The best order of 8 unequal inverse-square repellers in a quartic well

8 classical particles move on the x axis: 2 of kind A (charge q = 2, trap energy 0.5x⁴), 3 of kind B (charge q = 3, trap energy 0.75x⁴), 2 of kind C (charge q = 4, trap energy x⁴) and 1 of kind D (charge q = 9, trap energy 2.25x⁴). A pair at distance r adds qq′/r². Find the order in the ground state, and enclose its energy E₀.

Bounds, including the cost of other orders, are rounded outwards (lower ones down, upper ones up), and the closest rival's energy down and its slack up. Percentages come from the printed bounds.

In a fixed order each pair energy is convex in x′ − x, so it lies above its tangent at trial positions, a constant force 2qq′/r³. The particles then decouple. With G the net force on one from the others, minimizing qx⁴/4 − Gx gives E ≥ E_trial − Σ [qx⁴/4 − Gx + ¾(G⁴/q)^(1/3)] for that whole order. Take ABCCBDBA at −2.826, −2.14, −1.39, −0.586, 0.174, 1.142, 2.113, 2.811. For each later particle, a row gives the distance, the pair energy and the force on that particle.
A₁ | 0.686, 12.7498, 37.171 | 1.436, 3.8795, 5.403 | 2.24, 1.5944, 1.424 | 3, 0.6667, 0.444 | 3.968, 1.1432, 0.576 | 4.939, 0.246, 0.1 | 5.637, 0.1259, 0.045
B₂ | 0.75, 21.3333, 56.889 | 1.554, 4.9691, 6.395 | 2.314, 1.6808, 1.453 | 3.282, 2.5066, 1.527 | 4.253, 0.4976, 0.234 | 4.951, 0.2448, 0.099
C₃ | 0.804, 24.7519, 61.572 | 1.564, 4.9058, 6.273 | 2.532, 5.6153, 4.435 | 3.503, 0.9779, 0.558 | 4.201, 0.4533, 0.216
C₄ | 0.76, 20.7756, 54.673 | 1.728, 12.0563, 13.954 | 2.699, 1.6473, 1.221 | 3.397, 0.6933, 0.408
B₅ | 0.968, 28.8146, 59.534 | 1.939, 2.3938, 2.469 | 2.637, 0.8628, 0.654
D₆ | 0.971, 28.6369, 58.984 | 1.669, 6.4619, 7.743
B₇ | 0.698, 12.3152, 35.287
particle | G | qx³ | slack
A₁ | −45.163 | −45.138 | 6.30×10⁻⁶
B₂ | −29.426 | −29.401 | 7.56×10⁻⁶
C₃ | −10.762 | −10.742 | 8.22×10⁻⁶
C₄ | −0.865 | −0.805 | 0.000431
B₅ | 0.186 | 0.016 | 0.0235
D₆ | 13.299 | 13.404 | 0.000157
B₇ | 28.279 | 28.302 | 6.68×10⁻⁶
A₈ | 44.452 | 44.423 | 8.58×10⁻⁶
The rows' pair energies sum to 20.4055 + 31.2322 + 36.7042 + 35.1725 + 32.0712 + 35.0988 + 12.3152, and the trap adds 101.4676. The minimum for ABCCBDBA is therefore in [304.443, 304.468].

trial for ABCCBDBA | lower | upper | gap/E₀
equal spacing 0.8 from −2.9, matched to the equilibrium | 126 | 316 | 62%
equilibrium rounded to 0.1 | 237 | 306 | 23%
equilibrium rounded to 0.01 | 303.99 | 304.48 | 0.16%
equilibrium rounded to 0.001 | 304.443 | 304.468 | 0.0082%

The closest rival, ABDBBCCA, taken at −2.816, −2.119, −1.15, −0.19, 0.506, 1.247, 2.053, 2.805, has the unbalanced forces 0.024, 0.07, −0.103, 0.177, −0.244, 0.069, 0.148, −0.123, so it can't go below its energy less its slack, 304.945 − 0.091 = 304.854. Certifying all 840 orders (up to reflection) at their equilibria, in interval arithmetic, took 2.2 s. The table has the lowest 14 and the highest two.
rank | order | spacings | E, at least
1 | ABCCBDBA | 0.69, 0.75, 0.80, 0.76, 0.97, 0.97, 0.70 | 304.4670
2 | ABDBBCCA | 0.70, 0.97, 0.96, 0.70, 0.74, 0.81, 0.75 | 304.945
3 | ABDBCBCA | 0.70, 0.97, 0.96, 0.76, 0.74, 0.74, 0.75 | 305.056
4 | ABCBCDBA | 0.69, 0.75, 0.74, 0.76, 1.04, 0.97, 0.70 | 305.059
5 | ABBCCDBA | 0.68, 0.69, 0.74, 0.82, 1.04, 0.97, 0.70 | 305.356
6 | ABCBBDCA | 0.69, 0.75, 0.74, 0.69, 0.96, 1.04, 0.76 | 305.71
7 | ABDCBBCA | 0.70, 0.97, 1.04, 0.75, 0.68, 0.74, 0.75 | 305.77
8 | ABBCBDCA | 0.68, 0.69, 0.74, 0.76, 0.97, 1.04, 0.76 | 305.89
9 | ABBDBCCA | 0.68, 0.70, 0.95, 0.97, 0.76, 0.81, 0.75 | 305.97
10 | ABBDCCBA | 0.69, 0.70, 0.96, 1.05, 0.82, 0.75, 0.69 | 306.08
11 | AADBCCBB | 0.62, 0.89, 0.96, 0.76, 0.80, 0.74, 0.73 | 306.12
12 | ABCBDCBA | 0.69, 0.75, 0.75, 0.97, 1.03, 0.76, 0.69 | 306.12
13 | ABCBDBCA | 0.69, 0.75, 0.75, 0.97, 0.96, 0.76, 0.75 | 306.23
14 | ABCCBDAB | 0.69, 0.75, 0.80, 0.76, 0.96, 0.88, 0.67 | 306.29
839 | CBBAABCD | 0.75, 0.65, 0.57, 0.51, 0.58, 0.72, 1.00 | 326.38
840 | CBAABBCD | 0.74, 0.58, 0.51, 0.58, 0.65, 0.72, 1.00 | 326.58
The first equilibrium's energy is at most 304.4671. So 304.4670 ≤ E₀ ≤ 304.4671, and the ground state is ABCCBDBA. Any inequivalent order costs at least 0.47 more, about 0.15% of E₀.